A one-dimensional mixture of three Bose gases and two Fermi gases with contact repulsion

Spinless particles fill an infinite line, with ħ = 1, total density 1 and pair potentials λc δ(x − x′). We bound the ground-state energy per particle, E, at λ = 0.05, 0.2, 0.5 and 5.

Species | Density | Mass | c with A | c with B | c with C | c with D | c with E
A (boson) | 0.2 | 1 | 6 | 1 | 0 | 3 | 4
B (boson) | 0.1 | 1 | 1 | 4 | 3 | 2 | 1
C (boson) | 0.3 | 2 | 0 | 3 | 3 | 2 | 3
D (fermion) | 0.1 | 1 | 3 | 2 | 2 | – | 4
E (fermion) | 0.3 | 0.5 | 4 | 1 | 3 | 4 | –

Bounds on E and e(γ) are rounded outwards (lower ones down, upper ones up). Gaps come from the printed numbers.

A Lieb–Liniger gas of density n, inverse mass μ and coupling g has the energy density μn³e(γ)/2, with γ = g/(μn). Here e rises from γ at weak coupling to π²/3, and is enclosed from its integral equation, at the unrounded γ. The lowest state of any symmetry is bosonic, so this is a lower bound for any set of species that share μ and g. Split H into such pieces, where the μ's of those that hold a species add to at most its 1/mass, and the g's of those that hold a pair to at most its λc. The pieces' energies add to a lower bound. Like fermions never meet, so their coupling counts as ∞.

λ | Piece | n | μ | g | γ | e(γ) ≥ | Energy
0.05 | BCDE | 0.8 | 0.053 | 0.05 | 1.18 | 0.7238 | 0.00982
0.05 | ABD | 0.4 | 0.24 | 0.05 | 0.521 | 0.3786 | 0.00291
0.05 | ADE | 0.6 | 0.072 | 0.1 | 2.31 | 1.154 | 0.00897
0.05 | CDE | 0.7 | 0.043 | 0.05 | 1.66 | 0.9262 | 0.00683
0.05 | AE | 0.5 | 0.053 | 0.1 | 3.77 | 1.536 | 0.00509
0.05 | BC | 0.4 | 0.39 | 0.031 | 0.199 | 0.1636 | 0.00204
0.05 | CE | 0.6 | 0.0139 | 0.019 | 2.28 | 1.143 | 0.00172
0.05 | A | 0.2 | 0.635 | 0.05 | 0.394 | 0.2988 | 0.00076
0.05 | B | 0.1 | 0.317 | 0.069 | 2.18 | 1.110 | 0.00018
0.05 | D | 0.1 | 0.592 | ∞ | ∞ | 3.289 | 0.00097
0.05 | E | 0.3 | 1.7651 | ∞ | ∞ | 3.289 | 0.07837
So E ≥ 0.1176. Unused coupling: BC 0.069, CE 0.031.
0.2 | BCDE | 0.8 | 0.2 | 0.2 | 1.25 | 0.75579 | 0.03870
0.2 | ABD | 0.4 | 0.37 | 0.2 | 1.35 | 0.80009 | 0.00947
0.2 | ADE | 0.6 | 0.27 | 0.4 | 2.47 | 1.2024 | 0.03506
0.2 | CDE | 0.7 | 0.16 | 0.2 | 1.79 | 0.97338 | 0.02671
0.2 | AE | 0.5 | 0.2 | 0.4 | 4.00 | 1.5844 | 0.01981
0.2 | CE | 0.6 | 0.134 | 0.2 | 2.49 | 1.2079 | 0.01748
0.2 | A | 0.2 | 0.16 | 0.2 | 6.25 | 1.9516 | 0.00125
0.2 | B | 0.1 | 0.43 | 0.4 | 9.30 | 2.2588 | 0.00049
0.2 | E | 0.3 | 1.036 | ∞ | ∞ | 3.2898 | 0.04601
So E ≥ 0.194. Unused coupling: BC 0.4.
0.5 | BCDE | 0.8 | 0.21 | 0.5 | 2.98 | 1.345 | 0.0723
0.5 | ABD | 0.4 | 0.21 | 0.5 | 5.95 | 1.912 | 0.0128
0.5 | ADE | 0.6 | 0.42 | 1 | 3.97 | 1.577 | 0.0715
0.5 | CDE | 0.7 | 0.16 | 0.5 | 4.46 | 1.675 | 0.0460
0.5 | AE | 0.5 | 0.37 | 1 | 5.41 | 1.833 | 0.0424
0.5 | CE | 0.6 | 0.128 | 0.5 | 6.51 | 1.984 | 0.0274
0.5 | B | 0.1 | 0.58 | 1 | 17.2 | 2.649 | 0.0008
0.5 | E | 0.3 | 0.712 | ∞ | ∞ | 3.289 | 0.0316
So E ≥ 0.304. Unused coupling: AA 0.5, BC 1.
5 | ABDE | 0.7 | 0.16 | 1.3 | 11.6 | 2.412 | 0.0662
5 | BCDE | 0.8 | 0.33 | 3.7 | 14.0 | 2.531 | 0.2138
5 | ADE | 0.6 | 0.34 | 8.7 | 42.6 | 3.002 | 0.1102
5 | CDE | 0.7 | 0.165 | 6.3 | 54.5 | 3.061 | 0.0866
5 | AE | 0.5 | 0.5 | 10 | 40.0 | 2.984 | 0.0933
5 | B | 0.1 | 0.51 | 15 | 294 | 3.245 | 0.0008
5 | C | 0.3 | 0.005 | 5 | 3330 | 3.285 | 0.0002
5 | D | 0.1 | 0.005 | ∞ | ∞ | 3.289 | 8×10⁻⁶
5 | E | 0.3 | 0.505 | ∞ | ∞ | 3.289 | 0.0224
So E ≥ 0.593. Unused coupling: AA 10, AB 3.7, AD 5, BC 11.3, BD 5, CE 5.

From above, a group of species shares one Lieb–Liniger wavefunction, with μ averaged over its particles and g over its pairs. Groups that overlap are independent, and add the mean field λc n n′ for each two of their species. Separate domains divide the line; n is then the density inside one, and its energy is weighted by its share.

λ | Group | Domain (share) | n | μ | g | γ | e(γ) ≤ | Energy
0.05 | A | 1 (1) | 0.2 | 1 | 0.3 | 1.50 | 0.8624 | 0.00345
0.05 | BC | 1 (1) | 0.4 | 0.625 | 0.153125 | 0.613 | 0.4331 | 0.00866
0.05 | D | 1 (1) | 0.1 | 1 | ∞ | ∞ | 3.290 | 0.00165
0.05 | E | 1 (1) | 0.3 | 2 | ∞ | ∞ | 3.290 | 0.08883
Mean field adds 0.04100, so E ≤ 0.1436.
0.2 | A | 1 (1) | 0.2 | 1 | 1.2 | 6.00 | 1.9186 | 0.00767
0.2 | BC | 1 (1) | 0.4 | 0.625 | 0.6125 | 2.45 | 1.1968 | 0.02394
0.2 | D | 1 (1) | 0.1 | 1 | ∞ | ∞ | 3.2899 | 0.00164
0.2 | E | 1 (1) | 0.3 | 2 | ∞ | ∞ | 3.2899 | 0.08883
Mean field adds 0.16400, so E ≤ 0.287.
0.5 | A | 1 (0.32) | 0.625 | 1 | 3 | 4.80 | 1.736 | 0.0678
0.5 | C | 1 (0.32) | 15/16 | 0.5 | 1.5 | 3.20 | 1.404 | 0.0925
0.5 | B | 2 (0.68) | 5/34 | 1 | 2 | 13.6 | 2.514 | 0.0027
0.5 | D | 2 (0.68) | 5/34 | 1 | ∞ | ∞ | 3.290 | 0.0036
0.5 | E | 2 (0.68) | 15/34 | 2 | ∞ | ∞ | 3.290 | 0.1921
Mean field adds 0.1250, so E ≤ 0.484.
5 | A | 1 (0.32) | 0.625 | 1 | 30 | 48.0 | 3.033 | 0.1185
5 | C | 1 (0.32) | 15/16 | 0.5 | 15 | 32.0 | 2.916 | 0.1922
5 | B | 2 (0.11) | 10/11 | 1 | 20 | 22.0 | 2.769 | 0.1144
5 | D | 3 (0.12) | 5/6 | 1 | ∞ | ∞ | 3.290 | 0.1142
5 | E | 4 (0.45) | 2/3 | 2 | ∞ | ∞ | 3.290 | 0.4387
So E ≤ 0.978.

Method | λ = 0.05 | λ = 0.2 | λ = 0.5 | λ = 5
E ≥, pieces of one species (0.04 s per λ) | 0.0987 | 0.109 | 0.117 | 0.126
E ≥, pieces of up to two species (0.2 s) | 0.1100 | 0.165 | 0.245 | 0.410
E ≥, pieces of up to three species (0.3 s) | 0.1172 | 0.193 | 0.300 | 0.569
E ≥, pieces of up to four species (0.3 s) | 0.1176 | 0.194 | 0.304 | 0.593
E ≥, pieces of up to five species (0.3 s) | 0.1176 | 0.194 | 0.304 | 0.593
E ≤, all independent | 0.1443 | 0.292 | 0.573 | 4.677
E ≤, one group | 1.8917 | 1.892 | 1.892 | 1.892
E ≤, all apart | 0.4403 | 0.713 | 0.988 | 1.588
E ≤, best grouping | 0.1436 | 0.287 | 0.484 | 0.978
best gap/upper bound | 18% | 32% | 37% | 39%